How low can the lattice energy of rigid-ion CaMn₂N₂ be, over all crystal structures?

Ions are modelled as classical hard spheres with central point charges: Ca²⁺ of radius 1 Å, Mn²⁺ of radius 0.85 Å and N³⁻ of radius 1.45 Å. Two ions that don't overlap have the energy Z_i Z_j/r, with r in Å, so the unit is e²/(4πε₀ Å), about 14.4 eV. The radii only define a model, which needn't reproduce a real compound. Bound E₀, the infimum of the Ewald energy per formula unit over all periodic arrangements with the composition CaMn₂N₂, at any density and with any cell.

Bounds are rounded outwards (lower ones down, upper ones up), and the separate crystals' energies up. Gaps come from the printed bounds, as does the final percentage saved, which is rounded up.

Onsager spreads each charge over its ion's surface. By Newton's theorem no pair energy changes, and the total with the self-energies Z²/(2R) is a nonnegative field energy. So E₀ ≥ −(4/1 + 8/0.85 + 18/1.45)/2 ≈ −(4 + 9.4118 + 12.4138)/2 ≥ −12.92. Shells of like sign may overlap, since that only lowers their repulsion. So the cations' shells can grow by δ if the anions' shrink by δ. The best δ solves 4/(1 + δ)² + 8/(0.85 + δ)² = 18/(1.45 − δ)², and δ = 0.16 gives E₀ ≥ −(4/1.16 + 8/1.01 + 18/1.29)/2 ≈ −(3.4483 + 7.9208 + 13.9535)/2 ≥ −12.67.

The contact distances are Ca–Ca 2, Ca–Mn 1.85, Ca–N 2.45, Mn–Mn 1.7, Mn–N 2.3, N–N 2.9, and the radius ratios are 0.69 and 0.59. Each structure type (or its antitype) below has its free parameters tuned within a range and is shrunk until ions touch. Only the nearest shells are listed.
type | N around Ca | N around Mn | touching, to 0.5% | volume (Å³) | E, at most
La₂O₂S (c/a = 1.4) | 6 at 2.59, 12 at 4.67–4.70 | 4 at 2.30, 1 at 3.13 | Mn–N | 70.8 | −10.635
The first is P-3m1 with a = 3.880 and c/a = 1.4, N at (1/3, 2/3, 0.24), Mn at (1/3, 2/3, 0.664), Ca at (0, 0, 0). Separate crystals, (1/3) Ca₃N₂ (corundum type, −10.215 each) + (2/3) Mn₃N₂ (corundum type, −10.881 each), give −10.659, which is lower.
The La₂O₂S type lies 2.035 above the better smearing bound. No shells overlap in it, so all of that is field energy.

More generally, replace each pair energy by a smooth h_ij(r) that is no larger beyond contact. If the matrix of Fourier transforms ĥ_ij(k) is positive semidefinite, the sum of h over all pairs and self-pairs is a sum of squares over k, so E₀ ≥ −[h_CaCa(0) + 2h_MnMn(0) + 2h_NN(0)]/2. A semidefinite program takes h_ij as a Gaussian-smoothed pair energy plus a polynomial in r² times a Gaussian, and interval arithmetic verifies it. Its dual is the relaxed optimum, a set of neighbour shells (uncertified, and counted only above 0.02 neighbours) that no crystal need have. Gaps are relative to the best lattice energy found.
method | N touching Ca | N touching Mn | h_CaCa(0), h_MnMn(0), h_NN(0) | lower bound | gap | seconds (per Gaussian width)
ionic radii | – | – | 4.000, 4.706, 6.207 | −12.92 | 21% | –
shifted radii | – | – | 3.448, 3.960, 6.977 | −12.67 | 19% | –
degree 3 | 5.72 | 7.32 | 3.0102, 3.4949, 6.5283 | −11.529 | 8.2% | 0.4
degree 7 | 5.51 | 6.4 | 3.034, 3.491, 6.320 | −11.328 | 6.3% | 0.7
degree 15 | 5.48 | 6.34 | 3.037, 3.490, 6.301 | −11.310 | 6.1% | 1.5
degree 23 | 5.48 | 6.33 | 3.0369, 3.4897, 6.3006 | −11.309 | 6.1% | 3.1
So −11.309 ≤ E₀ ≤ −10.659.

nearest shells | relaxed optimum | La₂O₂S type
Ca around Ca | 5.43 at 4.49, 9.37 at 5.43 | 6 at 3.88, 2 at 5.43
Mn around Ca | 8.11 at 2.86, 10.5 at 4.31 | 6 at 2.89, 6 at 4.25
N around Ca | 5.48 at 2.45, 15.1 at 4.59 | 6 at 2.59, 12 at 4.67–4.70
Mn around Mn | 6.02 at 2.66, 13.1 at 4.13 | 3 at 2.86, 6 at 3.88
N around Mn | 6.33 at 2.30, 17.5 at 4.40 | 4 at 2.30, 1 at 3.13
N around N | 11.3 at 3.30, 9.04 at 4.68 | 3 at 3.44, 3 at 3.61
Without the hard cores between like charges, the gap grows by less than a hundredth of itself.

So forming CaMn₂N₂ from the separate crystals above can save at most 6.1% of their lattice energy.